Adding strictly correlated electrons to 8 sites of a square lattice

A finite lattice model has any number of electrons, at most one per site. The sites are A (0,0), B (2,0), C (0,1), D (5,0), E (6,0), F (4,1), G (5,1), H (4,2):

  A   B     D E
  C       F G
          H

The Coulomb pair energy 36/r is rounded to w = 36, 25, 18, 16, 13, 12, 11, 9, 9, 8, 7, 7, 6, 6 at squared distances r² = 1, 2, 4, 5, 8, 9, 10, 16, 17, 20, 25, 26, 36, 37. For 0 ≤ x ≤ 0.9 the mean occupations are ρ = A 0.2, B 0.5, C x, D 0.4, E 0.1 + x, F 0.5, G 0.4, H 0.5. A plan is a mixture of configurations (lists of occupied sites) with these means, and V(x) is the least mean repulsion of any plan.

The pair energies are
   B  C  D  E  F  G  H
A 18 36  7  6  9  7  8
B    16 12  9 16 11 13
C        7  6  9  7  9
D          36 25 36 16
E             16 25 13
F                36 36
G                   25

Lower bounds. For a potential u on the sites, let c be the least of repulsion minus summed u over the 256 configurations. Averaging over a plan gives V(x) ≥ c + Σ u_i ρ_i(x), a line of slope u_C + u_E. Each u below is optimal at the stated x, and a configuration that attains c is in brackets.
1. At x = 0, u = (16, 26, 16, 35, 25, 48, 43, 38) has c = 41 − 99 = −58 (ADF) and Σuρ = 92.9 + 41x, so V ≥ 34.9 + 41x.
2. At x = 0.9, u = (57, 49, 58, 76, 63, 72, 74, 60) has c = 144 − 314 = −170 (ACDEH) and Σuρ = 168.2 + 121x, so V ≥ −1.8 + 121x.
3. Lines 1 and 2 cross at x ≈ 0.46, where u = (30, 42, 31, 58, 47, 64, 66, 53) has c = 84 − 196 = −112 (AEGH) and Σuρ = 139.8 + 78x, so V ≥ 27.8 + 78x.
4. Lines 1 and 3 cross at x ≈ 0.19, where u = (16, 26, 16, 50, 40, 54, 58, 44) has c = 41 − 120 = −79 (ADF) and Σuρ = 112.4 + 56x, so V ≥ 33.4 + 56x.
5. Lines 2 and 3 cross at x ≈ 0.69, where u = (32, 44, 33, 71, 58, 67, 69, 55) has c = 86 − 216 = −130 (ADEH) and Σuρ = 151.2 + 91x, so V ≥ 21.2 + 91x.
6. Lines 3 and 4 cross at x ≈ 0.25, where u = (21, 31, 21, 55, 45, 59, 63, 49) has c = 41 − 135 = −94 (ADF) and Σuρ = 125.4 + 66x, so V ≥ 31.4 + 66x.
7. Lines 3 and 5 cross at x ≈ 0.51, where u = (31, 43, 32, 69, 57, 65, 67, 54) has c = 86 − 211 = −125 (ADEH) and Σuρ = 147.3 + 89x, so V ≥ 22.3 + 89x.
8. Lines 2 and 5 cross at x ≈ 0.77, where u = (37, 49, 38, 76, 63, 72, 74, 60) has c = 86 − 236 = −150 (ADEH) and Σuρ = 164.2 + 101x, so V ≥ 14.2 + 101x.

Upper bounds. At both ends, and wherever the highest line changes, a plan attains it:
x = 0: 0.4 BGH + 0.3 DF + 0.1 ADH + 0.1 AEF + 0.1 BF costs 0.4·49 + 0.3·25 + 0.1·31 + 0.1·31 + 0.1·16 = 34.9.
Lines 1 and 4, x = 1.5/15 = 0.1: 0.4 BGH + 0.2 DF + 0.1 ADF + 0.1 ADH + 0.1 BEF + 0.1 CEF costs 0.4·49 + 0.2·25 + 0.1·41 + 0.1·31 + 0.1·41 + 0.1·31 = 39.
Lines 4 and 6, x = 2/10 = 0.2: 0.3 BGH + 0.2 BEF + 0.2 CDF + 0.1 ADF + 0.1 ADH + 0.1 EGH costs 0.3·49 + 0.2·41 + 0.2·41 + 0.1·41 + 0.1·31 + 0.1·63 = 44.6.
Lines 6 and 3, x = 3.6/12 = 0.3: 0.3 CDF + 0.2 AEGH + 0.2 BEF + 0.2 BGH + 0.1 BDH costs 0.3·41 + 0.2·84 + 0.2·41 + 0.2·49 + 0.1·41 = 51.2.
Lines 3 and 7, x = 5.5/11 = 0.5: 0.3 CDF + 0.2 AEGH + 0.2 BCEF + 0.2 BEGH + 0.1 BDH costs 0.3·41 + 0.2·84 + 0.2·72 + 0.2·96 + 0.1·41 = 66.8.
Lines 7 and 5, x = 1.1/2 = 0.55: 0.3 CDF + 0.25 BEGH + 0.2 BCEF + 0.15 AEGH + 0.05 ADEH + 0.05 BCDH costs 0.3·41 + 0.25·96 + 0.2·72 + 0.15·84 + 0.05·86 + 0.05·73 = 71.25.
Lines 5 and 8, x = 7/10 = 0.7: 0.2 BCDF + 0.2 BCEF + 0.2 CEGH + 0.1 ADEH + 0.1 AEGH + 0.1 BEGH + 0.1 CDEF costs 0.2·85 + 0.2·72 + 0.2·85 + 0.1·86 + 0.1·84 + 0.1·96 + 0.1·99 = 84.9.
Lines 8 and 2, x = 16/20 = 0.8: 0.2 BCEF + 0.2 BCEGH + 0.2 CDEF + 0.1 ADEH + 0.1 AEGH + 0.1 BCDF + 0.1 CEGH costs 0.2·72 + 0.2·134 + 0.2·99 + 0.1·86 + 0.1·84 + 0.1·85 + 0.1·85 = 95.
x = 0.9: 0.3 BCEGH + 0.3 CDEF + 0.2 BCEF + 0.1 ACDEH + 0.1 AEGH costs 0.3·134 + 0.3·99 + 0.2·72 + 0.1·144 + 0.1·84 = 107.1.
Mixing neighbouring plans attains it in between, so V is exact throughout. Its greatest sag below its end-to-end chord is 8.21, and relative to that the largest gap was 120% with 2 lines, 29% with 3 or 4 and 8.1% with 5 to 7.

At a kink two potentials are optimal, so their difference stops a combination of counts n from fluctuating:
x | slope | in every optimal plan
0.1 | 41 → 56 | 5n(DEG) + 2n(FH) = 7
0.2 | 56 → 66 | n(ABCDEFGH) = 3
0.3 | 66 → 78 | 11n(B) + 10n(C) + 9n(A) + 5n(F) + 4n(H) + 3n(DG) + 2n(E) = 18, and also n(ABC) = 1
0.5 | 78 → 89 | 11n(D) + 10n(E) + n(ABCFGH) = 13, and also n(DE) = 1
0.55 | 89 → 91 | 2n(DFG) + n(ABCEH) = 5
0.7 | 91 → 101 | n(ABCDEFGH) = 4
0.8 | 101 → 121 | n(AC) = 1
For any bias b between 101 and 121, V(x) − bx is least at x = 0.8. Of the slope's overall rise of 80, the kinks where the total number is sharp carry 10 at x = 0.2 (three electrons) and 10 at x = 0.7 (four electrons).